Error bounds on the dipole moment μ_y of silanol

Silanol, H₄OSi, has the SMILES O[SiH3], whose order numbers its heavy atoms. The conformer taken has these (x, y, z) in Å and their images under x → −x: O1 (0, −0.06, −1.27), Si2 (0, −0.16, 0.38), H on O1 (0, 0.81, −1.67), H on Si2 (−1.21, −0.90, 0.81), H on Si2 (0, 1.21, 0.95). Ĥ is the Coulomb Hamiltonian of 8 electrons (18 more are frozen) in 7 orbitals: 2a″² 9a′² 10a′² 3a″² of Hartree–Fock (RHF) in cc-pVDZ, and the span of their 3 most occupied MP2 natural virtuals. Its rounded integrals define a finite-basis problem, not the continuum one. Energies are in mEh, with totals counted from E(RHF) = −366.151 Eh. The Fock levels are 2a″ −549 (62% on O1), 9a′ −548 (62% on O1), 10a′ −471 (59% on H), 3a″ −450 (52% on H), 11a′ 508 (52% on Si2), 4a″ 791 and 12a′ 807. Percentages are uncertified weights of orbitals on atoms (all H together) and, below, of vectors in excitations i → a of the RHF determinant (only the largest are listed).

ψ is the lowest of 254 ¹A′ states (in Cs), and A is the dipole moment μ_y, Σqy over all charges q, about the centre of nuclear charge (in D). Operators are projected on these states. Enclose ⟨A⟩ in ψ from the means E, a and standard deviations σ, Δ of Ĥ, A in trial states φ: configuration interaction truncated by excitation rank. A sharp floor under the second level may be used. Bounds are rounded outwards. Widths are taken from the printed bounds; other table entries, intermediate steps and diagnostics use unrounded values.

As an exception, ratios quoted in the text come from the printed numbers. Bounds on sin θ and the margin after ± are rounded up, and the worst-case cos θ down.

The one-electron matrix of A has the rounded eigenvalues −2.97, −0.73, −0.4, −0.21, 1, 3.23, 3.35, and the frozen electrons add −1.23. Filling the unrounded ones from either end with 4 pairs gives A₋ = −9.9 ≤ A ≤ A₊ = 13.6. Shell by shell, RHF gives −1.228 (frozen electrons) + 2×0.592 (2a″) + 2×0.913 (9a′) − 2×2.221 (10a′) + 2×2.065 (3a″) ≈ 1.47. The determinant's Δ² = 2×0.974² (10a′ → 12a′) + 2×0.811² (3a″ → 4a″) + 2×0.730² (10a′ → 11a′) + 2×0.598² (2a″ → 4a″) + 2×0.295² (9a′ → 11a′) + … ≈ 2.27², and its σ² = 301² is 22% 2a″ 9a′ → 4a″ 12a′, 14% 9a′ 3a″ → 4a″ 12a′ and 12% 9a′² → 12a′². The second ¹A′ level (94% 10a′ → 11a′), rounded down, is β = 671. A verified Cholesky factorization of Ĥ − β plus a rank-one term proves that only ψ lies below it (this step needs the whole matrix, and is not timed below).

Write ψ = φ cos θ + χ sin θ, with χ ⊥ φ. Any admixture of levels above β adds to the spread of φ's energy, so (Temple, Eckart) tan θ ≤ σ/(β − E), which for CISD is 52.10/(671 + 42.1): at worst, sin θ = 0.07287 and cos θ = 0.9973. If B ⪰ 0 has mean b in φ, Cauchy–Schwarz gives ⟨B⟩ ≥ ⟨ψ|B|φ⟩²/b ≥ (b cos θ − Δ sin θ)²/b for a positive bracket (Weinhold). Here a = 1.46 and Δ = 2.232. For B = A + 9.9 the bracket is 11.36×0.9973 − 2.232×0.07287 = 11.17, so ⟨A⟩ ≥ −9.9 + 11.17²/11.36 ≈ 1.08. For B = 13.6 − A the bracket is 12.14×0.9973 − 2.232×0.07287 = 11.94, so ⟨A⟩ ≤ 13.6 − 11.94²/12.14 ≈ 1.9. Without Δ, the bound a ± (A₊ − A₋) sin θ = 1.46 ± 1.72 is 4.5 times as wide.

The same steps for each trial state, with the milliseconds taken to find it, give:
φ | dimension | ms | E | σ | a | Δ | sin θ ≤ | lower | upper
RHF | 1 | <0.1 | 0.0 | 301 | 1.47 | 2.27 | 0.409 | −2.1 | 5.2
CISD | 49 | 0.2 | −42.1 | 52.1 | 1.46 | 2.23 | 0.0729 | 1.08 | 1.85
CISDT | 131 | 0.6 | −42.3 | 45.2 | 1.46 | 2.23 | 0.0633 | 1.13 | 1.80
CISDTQ | 218 | 2 | −42.9 | 4.09 | 1.463 | 2.23 | 0.00574 | 1.437 | 1.489
CISDTQ5 | 248 | 2 | −42.9 | 3.05 | 1.463 | 2.23 | 0.00428 | 1.443 | 1.483

Every interval contains the RHF value, 1.4728, so the direction of the correlation shift is not decided. ⟨A⟩ is positive, as CISD is the first to prove. The width at CISDTQ5 is 4.1 times 0.00980, the distance from RHF's 1.47276 to the uncertified true 1.46296.

Diagonalization (uncertified) gives E₀ = −42.89 and ⟨A⟩ = 1.4630, and locates the slack. For some of the trial states, the table compares the bound on sin θ that an exact E₀ would allow with the true value, and then shows what the error χ is made of and how much it changes ⟨A⟩:
φ | E − E₀ | Eckart's √((E − E₀)/(β − E₀)) | true sin θ | χ | unsigned cosine of χ and (A − a)φ | linear term, sin 2θ ⟨χ, Aφ⟩ | ⟨A⟩ − a
CISD | 0.75 | 0.033 | 0.015 | 67% quadruples | 0.0036 | 0.00024 | 0.00017
CISDT | 0.55 | 0.028 | 0.012 | 96% quadruples | 0.0058 | −0.00032 | −0.00034
CISDTQ | 0.0033 | 0.0022 | 0.00082 | 49% 6-fold excitations | 0.0017 | −6.3×10⁻⁶ | −6.2×10⁻⁶
CISDTQ5 | 0.0018 | 0.0016 | 0.00058 | 99% 6-fold excitations | 0.00081 | −2.1×10⁻⁶ | −2.0×10⁻⁶

At CISDT, the bound on sin θ is 5.3 times the truth: it allows for an error only 714 above E₀, while the root-mean-square excitation is 3640. For CISDT, (A − a)φ is 97% singles and χ mainly quadruples, and taking the two as parallel overstates the linear term 170-fold.

With CISDTQ5's sin θ ≤ 0.00428, other observables are bounded too:
observable | range | RHF | a | Δ | lower | upper
number of promoted electrons, the total occupation of the orbitals that RHF leaves empty | [0, 6] | 0 | 0.0423 | 0.290 | 0.0398 | 0.0449
kinetic energy, ½Σp² over the 8 active electrons (in Eh) | [7, 24.6] | 11.839 | 11.851 | 2.93 | 11.825 | 11.876

Varying O1–Si2 (moving its two sides rigidly), with new orbitals, CISDTQ5 gives:
O1–Si2 | β − E | σ | sin θ ≤ | range | a | Δ | lower | upper
1.40 Å | 701 | 1.83 | 0.00262 | [−13.8, 16] | 1.665 | 3.33 | 1.647 | 1.683
1.65 Å | 714 | 3.05 | 0.00428 | [−9.9, 13.6] | 1.463 | 2.23 | 1.443 | 1.483
1.90 Å | 694 | 3.60 | 0.00520 | [−8.6, 13] | 1.280 | 1.93 | 1.259 | 1.301
2.20 Å | 573 | 4.18 | 0.00731 | [−7.7, 12.7] | 1.093 | 1.69 | 1.068 | 1.119
2.60 Å | 380 | 5.16 | 0.0136 | [−7, 12.2] | 0.950 | 1.54 | 0.907 | 0.995

So ⟨A⟩ falls at each step from 1.40 Å to 2.60 Å.